Ising model on the three-layer fcc(111) film, with J₁, J₁′, J₁″ and J₃

The infinite three-layer fcc(111) film consists of the integer points (x, y, z) with x − y ≡ z mod 3 and z = 0, 2 (type A) or 1 (type B), with metric R² = x² + xy + y² + 2z². Each site has a spin σ = ±1, and H = Σ J σᵢσⱼ, counting each pair once, with couplings labelled by symmetry class.

class | R² | example | pairs per site
1 | 3 | (0,0,0) to (1,1,0), A–A | 2
1′ | 3 | (0,0,0) to (1,0,1), A–B | 2
1″ | 3 | (1,0,1) to (0,2,1), B–B | 1
3 | 9 | (0,0,0) to (2,1,1), A–B | 4

Bound the ground-state energy per site, E₀, for (J₁, J₁′, J₁″, J₃) = (3, 2, 1, −2), (3, 1, −1, 2), (−5, −2, 5, −1) and (3, 2, −2, −2).

With spatial averages C = ⟨σᵢσⱼ⟩, the energy per site is E = 2J₁C₁ + 2J₁′C₁′ + J₁″C₁″ + 4J₃C₃. An inequality that holds in every state of a small cluster can be averaged over all the cluster's symmetry images. That makes it a linear constraint on these moments in any configuration, periodic or not. Below, a, b, c, … are the values on a cluster's sites, in order, and brackets give the classes of their pairs. Each step adds a constraint that the last optimum violates, and minimizes E again. The steps were picked from a wider search, with the final certificate known.

For (3, 2, 1, −2), E = 6C₁ + 4C₁′ + C₁″ − 8C₃. Term by term, E ≥ −19 at the moments (C₁, C₁′, C₁″, C₃) = (−1, −1, −1, 1).
On the triangle a (0,0,0), b (−1,2,0), c (2,1,1) [ab in class 1; ac, bc in 3], ⟨(a+b−c)²⟩ = 3 + 2C₁ − 4C₃ ≥ 1, as the sum is odd, so L₁ = 1 + C₁ − 2C₃ ≥ 0. It was −2 at the last optimum; now linear programming gives E ≥ −11 at (−1, −1, −1, 0).
On the equilateral triangle a (0,0,0), b (1,1,0), c (1,0,1) [ab in 1; ac, bc in 1′], (a+b+c)² ≥ 1 gives L₂ = 1 + C₁ + 2C₁′ ≥ 0. It was −2; now E ≥ −7 at (−1, 0, −1, 0).
On (2,−1,0), (0,0,0), (1,1,0) [all pairs in class 1], (a+b+c)² ≥ 1 gives L₃ = 1 + 3C₁ ≥ 0. It was −2, but (−1/3, −1/3, −1, 1/3) still reaches −7.
On (0,0,0), (0,−1,1), (1,0,1) [ab, ac in 1′; bc in 1″], (a+b+c)² ≥ 1 gives L₄ = 1 + 2C₁′ + C₁″ ≥ 0. It was −2/3; now E ≥ −19/3 at (−1/3, −1/3, −1/3, 1/3).
The certificate is E + 19/3 = 4L₁ + L₂ + (1/3)L₃ + L₄, in which no term is negative. From above, a search of periodic cells suggests σ = −1 only where y + 2z ≡ 0, 1 mod 4 (12-site cell). Per cell 16 of 24, 16 of 24, 8 of 12 and 16 of 48 pairs are antiparallel, which matches the optimum, so E₀ = −19/3.
Relative to the ordering energy (a uniformly random configuration’s energy minus this one’s), 19/3, the gap went 200%, 74%, 11%, 11%, 0, and dropping one constraint reopens it to 84% (L₁), 21% (L₂), 11% (L₃) or 11% (L₄). For general couplings the multipliers are −2J₃ on L₁, J₁′ − J₁″ on L₂, (2J₁ − J₁′ + J₁″ + 2J₃)/3 on L₃ and J₁″ on L₄. Varying J₁″ alone, the proof holds for 0 ≤ J₁″ ≤ 2.

For (3, 1, −1, 2), E = 6C₁ + 2C₁′ − C₁″ + 8C₃. With L₁ to L₄, E ≥ −35/3 at (−1/3, −1/3, 1, −1).
On the sites of L₁, (a+b+c)² ≥ 1 gives L₅ = 1 + C₁ + 2C₃ ≥ 0. It was −4/3; now E ≥ −19/3 at (−1/3, −1/3, 1, −1/3).
The certificate is E + 19/3 = L₂ + (1/3)L₃ + 4L₅ + (1 − C₁″). Take σ = +1 only where 3x + z ≡ 0, 2, 3, 8 mod 9 (9-site cell). Per cell 12 of 18, 12 of 18, 0 of 9 and 24 of 36 pairs are antiparallel, which matches the optimum, so E₀ = −19/3.
Relative to the ordering energy, 19/3, the gap went 84%, 0, and dropping one constraint reopens it to 21% (L₂), 11% (L₃) or 84% (L₅). The simpler choice of σ = +1 on type A and σ = −1 on type B has moments (1, −1, 1, −1), so the certificate's nonzero term is L₃ = 4, and it lies (1/3)·4 = 4/3 above the lower bound.

For (−5, −2, 5, −1), E = −10C₁ − 4C₁′ + 5C₁″ − 4C₃. With L₁ to L₅, E ≥ −23 at (1, 1, −1, 1).
On (−2,1,0), (1,0,1), (0,2,1) [bc in 1″; ab, ac in 3], (b+c−a)² ≥ 1 gives L₆ = 1 + C₁″ − 2C₃ ≥ 0. It was −2; now E ≥ −19 at (1, 1, −1, 0).
On (0,0,0), (1,1,0), (0,−1,1) [ab in 1; ac in 1′; bc in 3], (b+c−a)² ≥ 1 gives L₇ = 1 − C₁ − C₁′ + C₃ ≥ 0. It was −1; now E ≥ −15 at (1, 0, −1, 0).
On (1,0,1), (2,1,1), (0,2,1) [all pairs in class 1″], (a+b+c)² ≥ 1 gives L₈ = 1 + 3C₁″ ≥ 0. It was −2; now E ≥ −43/3 at (1, 1/3, −1/3, 1/3).
The certificate is E + 43/3 = 4L₆ + 4L₇ + (1/3)L₈ + 6(1 − C₁). Take σ = +1 only where 3x + z ≡ 1 mod 9 (9-site cell). Per cell 0 of 18, 6 of 18, 6 of 9 and 12 of 36 pairs are antiparallel, which matches the optimum, so E₀ = −43/3.
Relative to the ordering energy, 43/3, the gap went 60%, 33%, 4.7%, 0, and dropping one constraint reopens it to 37% (L₆), 19% (L₇) or 4.7% (L₈). As C₃ = 1/3 − (1/2)L₆ + (1/6)L₈, any configuration within ε of E₀ has 1/3 − (1/8)ε ≤ C₃ ≤ 1/3 + (1/2)ε.

For (3, 2, −2, −2), E = 6C₁ + 4C₁′ − 2C₁″ − 8C₃. With L₁ to L₈, E ≥ −8 at (−1/3, −1/3, 1, 1/3).
On (0,0,0), (1,0,1), (2,1,1) [ab in 1′; bc in 1″; ac in 3], (a+b−c)² ≥ 1 gives L₉ = 1 + C₁′ − C₁″ − C₃ ≥ 0. It was −2/3; now E ≥ −20/3 at (−1/3, −1/3, 1/3, 1/3).
On a (2,−1,0), b (0,0,0), c (3,0,0), d (−2,1,0), e (−1,2,0), f (2,2,0), g (0,3,0), k (1,0,1), l (−1,1,1), m (2,1,1), o (0,2,1), add these lines, whose means follow the arrows:
  ac + bd + be + cf + de + fg → 6C₁
  2dl + ak + bl + cm + el + fm + go → 8C₁′
  −(kl + km + lo + mo) → −4C₁″
  −(al + ao + bm + co + dk + do + em + fk + gk + gl) → −10C₃
Over 2¹¹ states the least sum is −8, so L₁₀ = 4 + 3C₁ + 4C₁′ − 2C₁″ − 5C₃ ≥ 0. It was −2/3; now E ≥ −6 at (−1/3, −1/3, 0, 1/3).
On a cluster of 19 sites, optimized weights (not listed), checked on all 2¹⁹ states, give L₁₁ = 61 + 77C₁ + 50C₁′ − 24C₁″ − 68C₃ ≥ 0. It was −4; now E ≥ −416/71 at (−17/71, −5/71, 39/71, 27/71).
On a (2,−1,0), b (0,0,0), c (−2,1,0), d (1,1,0), e (−1,2,0), f (0,3,0), g (0,−1,1), k (1,0,1), l (−1,1,1), m (2,1,1), o (0,2,1), p (−2,3,1), add:
  6(bd + be + de) + ab + ad + bc + ce + df + ef → 24C₁
  3(bk + bl + dk + do + el + eo) + 2(ak + cl + fo) − 2(bg + dm + ep) → 18C₁′
  −2(gk + gl + km + lp + mo + op) → −12C₁″
  −(al + ao + ck + co + fk + fl) − 4(bm + bp + dg + dp + eg + em) → −30C₃
  2(bo + dl + ek) − (ag + am + cg + cp + fm + fp) → 0, in a further class 2, with R² = 6
Over 2¹² states the least sum is −24, so L₁₂ = 4 + 4C₁ + 3C₁′ − 2C₁″ − 5C₃ ≥ 0. It was −12/71; now E ≥ −76/13 at (−3/13, −3/13, 3/13, 5/13).
The certificate is E + 76/13 = (35/26)L₁ + (6/13)L₁₀ + (1/26)L₁₁ + (1/13)L₁₂. Take σ = −1 only where 3x + z ≡ 0, 8 mod 9 (9-site cell). Per cell 12 of 18, 6 of 18, 0 of 9 and 12 of 36 pairs are antiparallel, and the moments are (−1/3, 1/3, 1, 1/3), so −76/13 ≤ E₀ ≤ −16/3. The gap, (6/13)·(2/3) + (1/26)·(16/3) = 20/39, comes from L₁₀ = 2/3 and L₁₁ = 16/3. The search did not close it.
Relative to the ordering energy, 16/3, the gap went 50%, 25%, 13%, 9.9%, 9.6%, and dropping one constraint widens it to 17% (L₁), 13% (L₁₀), 13% (L₁₁) or 9.9% (L₁₂). The simpler choice of σ = −1 only where x + y + z ≡ 0 mod 2 (6-site cell) has moments (−1/3, 1/3, −1/3, 1/3), so the certificate's nonzero terms are L₁₀ = 10/3, L₁₁ = 112/3 and L₁₂ = 8/3, and it lies (6/13)·(10/3) + (1/26)·(112/3) + (1/13)·(8/3) = 124/39 above the lower bound.

The searches whose results were kept took 3 s.